Conserved strings in an Ising model with transverse fields on some sites on a triangular prism

Each site has a spin ½ with Pauli matrices X, Y, Z, and a string is a product of these. Find the lowest eigenvalue E₀, and the next, of
  (a) H = −Z₁Z₂ − Z₁Z₃ − Z₁Z₄ − Z₂Z₃ − Z₂Z₅ − Z₃Z₆ − Z₄Z₅ − Z₄Z₆ − Z₅Z₆ − X₃ − X₅
  (b) H = 3Z₁Z₂ + 3Z₁Z₃ − 2Z₁Z₄ + 3Z₂Z₃ − 2Z₂Z₅ − 2Z₃Z₆ + 3Z₄Z₅ + 3Z₄Z₆ + 3Z₅Z₆ − 4X₁ − 3X₅
  (c) H = 2Z₁Z₂ + 2Z₁Z₃ + 2Z₁Z₄ + 2Z₂Z₃ + 2Z₂Z₅ + 2Z₃Z₆ + 2Z₄Z₅ + 2Z₄Z₆ + 2Z₅Z₆ − 2X₂ − X₄

Lower bounds are rounded down. Percentages come from the rounded numbers as printed.

(a) A sum Σ aP of mutually anticommuting strings squares to Σ a², so it is at least −√(Σ a²). Splitting the terms into such groups,
  −X₃ − Z₁Z₃ ≥ −√(1 + 1) = −√2
  −X₅ − Z₂Z₅ ≥ −√(1 + 1) = −√2
  −Z₁Z₂ − Z₂Z₃ − Z₁Z₄ − Z₄Z₅ − Z₃Z₆ − Z₄Z₆ − Z₅Z₆ ≥ −7 (term by term)
and E₀ ≥ −7 − 2√2 ≥ −9.8285.

The independent strings q₁ = Z₁Z₂, q₂ = Z₁Z₄ and q₃ = Z₁Z₆ commute with each other and with every term, so each can be set to ±1. Since Z₂Z₃ = q₁·Z₁Z₃, Z₃Z₆ = q₃·Z₁Z₃, Z₄Z₅ = q₁q₂·Z₂Z₅, Z₅Z₆ = q₁q₃·Z₂Z₅, Z₁Z₂ = q₁, Z₁Z₄ = q₂, Z₄Z₆ = q₂q₃,
  H = −q₁ − q₂ − q₂q₃ + (−1 − q₁ − q₃)Z₁Z₃ − X₃ + (−1 − q₁q₂ − q₁q₃)Z₂Z₅ − X₅.
Here Z₁Z₃ and X₃ anticommute, and Z₂Z₅ and X₅ anticommute, while the two groups commute. In a sector both groups and their product are traceless, so each gives a square root with either sign.

Each row is a sector. Its lowest level is the constant, if any, minus the length of each vector of coefficients.
q₁ q₂ q₃ | constant | coefficients of Z₁Z₃, X₃ | coefficients of Z₂Z₅, X₅ | lowest level
+ + + | −3 | (−3, −1) | (−3, −1) | −3 − 2√10 ≈ −9.325
+ + − | −1 | (−1, −1) | (−1, −1) | −1 − 2√2 ≈ −3.828
+ − + | 1 | (−3, −1) | (−1, −1) | 1 − √2 − √10 ≈ −3.576
+ − − | −1 | (−1, −1) | (1, −1) | −1 − 2√2 ≈ −3.828
− + + | −1 | (−1, −1) | (1, −1) | −1 − 2√2 ≈ −3.828
− + − | 1 | (1, −1) | (−1, −1) | 1 − 2√2 ≈ −1.828
− − + | 3 | (−1, −1) | (−1, −1) | 3 − 2√2 ≈ 0.172
− − − | 1 | (1, −1) | (−3, −1) | 1 − √2 − √10 ≈ −3.576

Each choice of the q's and of the roots' signs holds two states. So E₀ = −3 − 2√10 ≈ −9.3246, with two states. The next level is −1 − 2√2, and the gap is 2 − 2√2 + 2√10 ≈ 5.4961. The first bound was 5.4% too low.

(b) Grouping the terms,
  −4X₁ + 3Z₁Z₂ ≥ −√(16 + 9) = −5
  −3X₅ + 3Z₄Z₅ ≥ −√(9 + 9) = −3√2
  3Z₁Z₃ + 3Z₂Z₃ − 2Z₁Z₄ − 2Z₂Z₅ − 2Z₃Z₆ + 3Z₄Z₆ + 3Z₅Z₆ ≥ −18 (term by term)
and E₀ ≥ −23 − 3√2 ≥ −27.2427.

The independent strings q₁ = Z₂Z₃, q₂ = Z₂Z₄ and q₃ = Z₂Z₆ commute with each other and with every term, so each can be set to ±1. Since Z₁Z₃ = q₁·Z₁Z₂, Z₁Z₄ = q₂·Z₁Z₂, Z₄Z₅ = q₂·Z₂Z₅, Z₅Z₆ = q₃·Z₂Z₅, Z₂Z₃ = q₁, Z₃Z₆ = q₁q₃, Z₄Z₆ = q₂q₃,
  H = 3q₁ − 2q₁q₃ + 3q₂q₃ + (3 + 3q₁ − 2q₂)Z₁Z₂ − 4X₁ + (−2 + 3q₂ + 3q₃)Z₂Z₅ − 3X₅.
Here Z₁Z₂ and X₁ anticommute, and Z₂Z₅ and X₅ anticommute, while the two groups commute. In a sector both groups and their product are traceless, so each gives a square root with either sign.

q₁ q₂ q₃ | constant | coefficients of Z₁Z₂, X₁ | coefficients of Z₂Z₅, X₅ | lowest level
+ + + | 4 | (4, −4) | (4, −3) | −1 − 4√2 ≈ −6.657
+ + − | 2 | (4, −4) | (−2, −3) | 2 − 4√2 − √13 ≈ −7.262
+ − + | −2 | (8, −4) | (−2, −3) | −2 − 4√5 − √13 ≈ −14.550
+ − − | 8 | (8, −4) | (−8, −3) | 8 − 4√5 − √73 ≈ −9.488
− + + | 2 | (−2, −4) | (4, −3) | −3 − 2√5 ≈ −7.472
− + − | −8 | (−2, −4) | (−2, −3) | −8 − 2√5 − √13 ≈ −16.078
− − + | −4 | (2, −4) | (−2, −3) | −4 − 2√5 − √13 ≈ −12.078
− − − | −2 | (2, −4) | (−8, −3) | −2 − 2√5 − √73 ≈ −15.016

Each choice of the q's and of the roots' signs holds two states. So E₀ = −8 − 2√5 − √13 ≈ −16.0777, with two states. The next level is −2 − 2√5 − √73, and the gap is 6 + √13 − √73 ≈ 1.0615. The first bound was 69% too low.

(c) Grouping the terms,
  −2X₂ + 2Z₁Z₂ ≥ −√(4 + 4) = −2√2
  −X₄ + 2Z₁Z₄ ≥ −√(1 + 4) = −√5
  2Z₁Z₃ + 2Z₂Z₃ + 2Z₂Z₅ + 2Z₄Z₅ + 2Z₃Z₆ + 2Z₄Z₆ + 2Z₅Z₆ ≥ −14 (term by term)
and E₀ ≥ −14 − 2√2 − √5 ≥ −19.0645.

The independent strings q₁ = Z₁Z₃, q₂ = Z₁Z₅ and q₃ = Z₁Z₆ commute with each other and with every term, so each can be set to ±1. Since Z₂Z₃ = q₁·Z₁Z₂, Z₂Z₅ = q₂·Z₁Z₂, Z₄Z₅ = q₂·Z₁Z₄, Z₄Z₆ = q₃·Z₁Z₄, Z₁Z₃ = q₁, Z₃Z₆ = q₁q₃, Z₅Z₆ = q₂q₃,
  H = 2q₁ + 2q₁q₃ + 2q₂q₃ + (2 + 2q₁ + 2q₂)Z₁Z₂ − 2X₂ + (2 + 2q₂ + 2q₃)Z₁Z₄ − X₄.
Here Z₁Z₂ and X₂ anticommute, and Z₁Z₄ and X₄ anticommute, while the two groups commute. In a sector both groups and their product are traceless, so each gives a square root with either sign.

q₁ q₂ q₃ | constant | coefficients of Z₁Z₂, X₂ | coefficients of Z₁Z₄, X₄ | lowest level
+ + + | 6 | (6, −2) | (6, −1) | 6 − 2√10 − √37 ≈ −6.407
+ + − | −2 | (6, −2) | (2, −1) | −2 − √5 − 2√10 ≈ −10.561
+ − + | 2 | (2, −2) | (2, −1) | 2 − 2√2 − √5 ≈ −3.064
+ − − | 2 | (2, −2) | (−2, −1) | 2 − 2√2 − √5 ≈ −3.064
− + + | −2 | (2, −2) | (6, −1) | −2 − 2√2 − √37 ≈ −10.911
− + − | −2 | (2, −2) | (2, −1) | −2 − 2√2 − √5 ≈ −7.064
− − + | −6 | (−2, −2) | (2, −1) | −6 − 2√2 − √5 ≈ −11.064
− − − | 2 | (−2, −2) | (−2, −1) | 2 − 2√2 − √5 ≈ −3.064

Each choice of the q's and of the roots' signs holds two states. So E₀ = −6 − 2√2 − √5 ≈ −11.0645, with two states. The next level is −2 − 2√2 − √37, and the gap is 4 + √5 − √37 ≈ 0.1533. The first bound was 72% too low.